A Delsarte–Yudin test of an eigenspace embedding of the block graph of a Steiner system S(2, 4, 25) as a ground state of 1/(r² + 1)² on S²⁴

N = 50 classical particles lie on the unit sphere in ℝ²⁵, and r is the chord between two. The energy E sums 1/(r² + 1)² over all 1225 pairs, and E₀ is its minimum. The candidate is the vertices of the block graph of a Steiner system S(2, 4, 25), which is distance-regular with intersection array {28, 12; 1, 16}, projected on the eigenspace −4 of its adjacency matrix and normalized.

Bounds are rounded outwards (lower ones down, upper ones up). Unlike other decimals, differences from a bound (also as percentages) use its printed value.

A vertex has 28, 21 others at graph distances 1, 2. The eigenvalue equation for the inner products t_i at distance i reads 28t₁ = −4, 1 + 15t₁ + 12t₂ = −4t₁, so they are −1/7, 1/7. Their squares sum to 2 over all vertices, which confirms the dimension 50/2 = 25.

With t = x·y = 1 − r²/2, a pair has f(t) = 1/(3 − 2t)². The zonal polynomials of S²⁴ are P₁ = t, P₂ = (25t² − 1)/24, P₃ = (9t³ − t)/8, … Decimals are calculated from unrounded values, and then rounded.
t | partners n | f | P₂ | P₃
−1/7 | 28 | 49/529 | −1/49 | 5/343
1/7 | 21 | 49/361 | −1/49 | −5/343
So E/N = ½ Σ n f = 1039633/381938. The candidate's structure factors S_k = 1 + Σ n P_k are S₁ = 0, S₂ = 0, S₃ = 54/49, so it's a 2-design. Any configuration's S_k are sums of squares, and for h = Σ c_k P_k,
2E/N = 50c₀ − h(1) + Σ n (f − h) + Σ_(k≥1) c_k S_k.
A bound needs h ≤ f and c₁, c₂, … ≥ 0.

Interpolating f at its own −1/7, −1/7, 1/7, 1/7 gives Newton coefficients 49/529, 1372/12167, 0.13338, 0.135337, and h = 0.117173 + 0.163148 P₁ + 0.146605 P₂ + 0.120299 P₃. It proves E₀/N ≥ 2.6557, and misses the candidate by (c₃S₃)/2 ≈ 0.0663.

In an ideal 2-design, the 49 partners would have Σt = −1, Σt² = 1. Radau quadrature puts them at −1 and the root of t, with weights 1, 48. The divided differences of f at −1, 0, 0 are
order 0: 1/25, 1/9, 1/9
order 1: 16/225, 4/27
order 2: 52/675
Newton's products expand as
t + 1 = 1 + P₁
(t + 1)t = 1/25 + P₁ + (24/25) P₂
So h = 1927/16875 + (4/27) P₁ + (416/5625) P₂. The slack f − h = (4/675)(t + 1)t²(27 − 13t)/(3/2 − t)² is nonnegative on [−1, 1). Hence E₀/N ≥ (50c₀ − h(1))/2 = (50 × 1927/16875 − 227/675)/2, and
2.6866 ≤ E₀/N ≤ 2.7220.

These bounds differ by 0.0354, which is 22% of the 0.159 saved over random positions. Of the slack, 43.9% comes from t = −1/7 and 56.1% from t = 1/7. The candidate is not a ground state: numerical descent reaches a verified E/N ≤ 2.6867, which is below the candidate's E/N by 0.0353, or over 99% of the gap. So 2.6866 ≤ E₀/N ≤ 2.6867.

Lower degrees give 2.649 (degree 1, contacts at −0.02).